Ground state of 23 particles with the Riesz repulsion 1/r² on a ring torus

23 identical classical particles lie on the torus (ρ − 1.25)² + z² = 1 (ρ is the distance from the z axis). Each of the 253 pairs adds v = 1/r², with r the straight-line distance. Enclose the lowest energy E₀ over all configurations.

Bounds are rounded outwards (lower ones down, upper ones up). Gaps come from the printed bounds.

The tangent in r² at r = 3.25 gives v ≥ 0.18934 − 0.0089633r² (rounded outwards). All points lie in a ball of squared radius 5.0625, so Σ_pairs r² ≤ 2678.0625, and E₀ ≥ 23.8. A regular 23-gon at ρ = 2.25 has the distances 0.613, 1.214, 1.793, 2.338, 2.84, 3.289, 3.676, 3.995, 4.24, 4.406, 4.49. Unrounded, they give v = 2.663, 0.6784, 0.3111, 0.1829, 0.1240, 0.09246, 0.07399, 0.06264, 0.05562, 0.05152, 0.04961, so E₀ ≤ 100.0.

The best of 600 numerical descents (point group C2), with its particles grouped by place on the meridian, and with distances and energies from the unrounded positions:
particles | ρ | z | azimuths φ (°) | nearest r | Σv within
6 | 1.4 to 1.7 | 0.89 to 0.99 | 35 96 146 206 266 327 | 1.28 to 1.4 | 3.80
11 | 2.17 to 2.25 | −0.38 to 0.38 | 0 31 64 97 134 170 204 236 267 297 330 | 1.28 to 1.36 | 10.21
6 | 1.4 to 1.7 | −0.99 to −0.89 | 1 61 121 171 232 300 | 1.28 to 1.4 | 3.80
Pairs between rows add 14.13 (1 with 2), 5.21 (1 with 3), 14.13 (2 with 3). The total, verified and rounded up, gives E₀ ≤ 51.28.

Let K(x, x′) = Σ_m K_m(s, s′) cos m(φ − φ′), s being the place on the meridian. If each K_m is a positive semidefinite form in a few functions of s, then Σ_ij K, with i = j included, is a sum of squares. Subtracting it and sharing the one-body terms among the pairs gives E₀ ≥ 253 min [v − 2K(x, x′) + W(x) + W(x′)] with W = −K(x, x)/22. With functions adapted to the trial configuration above, a semidefinite program picks K at sampled positions, and the minimum is then bounded rigorously on small cells that cover all positions. Its dual, the relaxed optimum, is a pair distribution that no configuration need have. The table gives its (uncertified) particle count and mean z in zones cut midway between the rows above. Gaps are relative to 23a|v′(a)| = 26.4, with a = 1.32 the median nearest distance.
functions for m = 0, 1, … | relaxed optimum | lower bound | gap | seconds
4 2 2 1 | 3.16 at 0.97, 14.94 at 0.07, 4.9 at −0.87 | 40.8 | 40% | 3.9
6 3 3 2 1 1 | 3.64 at 0.87, 15.06 at 0.03, 4.3 at −0.83 | 46.87 | 17% | 4.7
8 6 5 4 3 2 2 1 | 6.1 at 0.93, 10.55 at 0.01, 6.35 at −0.92 | 50.71 | 2.2% | 5.3
12 9 8 7 6 5 4 3 2 2 1 | 6.21 at 0.94, 10.56 at ≈0, 6.23 at −0.93 | 51.12 | 0.61% | 8.1
13 12 11 10 8 8 7 6 5 4 3 3 2 1 1 | 6.02 at 0.94, 10.93 at ≈0, 6.05 at −0.94 | 51.14 | 0.53% | 23

Of the best kernel's gap of 0.14 (with shares from unrounded values), 27% is the trial's Σ_ij K, led by m = 5 (6%), m = 2 (6%), m = 1 (4%) and m = 4 (3%). Passing from sampled positions to whole cells loses 32%, and the rest is pairs above the minimum.

In all, 51.14 ≤ E₀ ≤ 51.28, a gap of 0.53% against the tangent's 104%.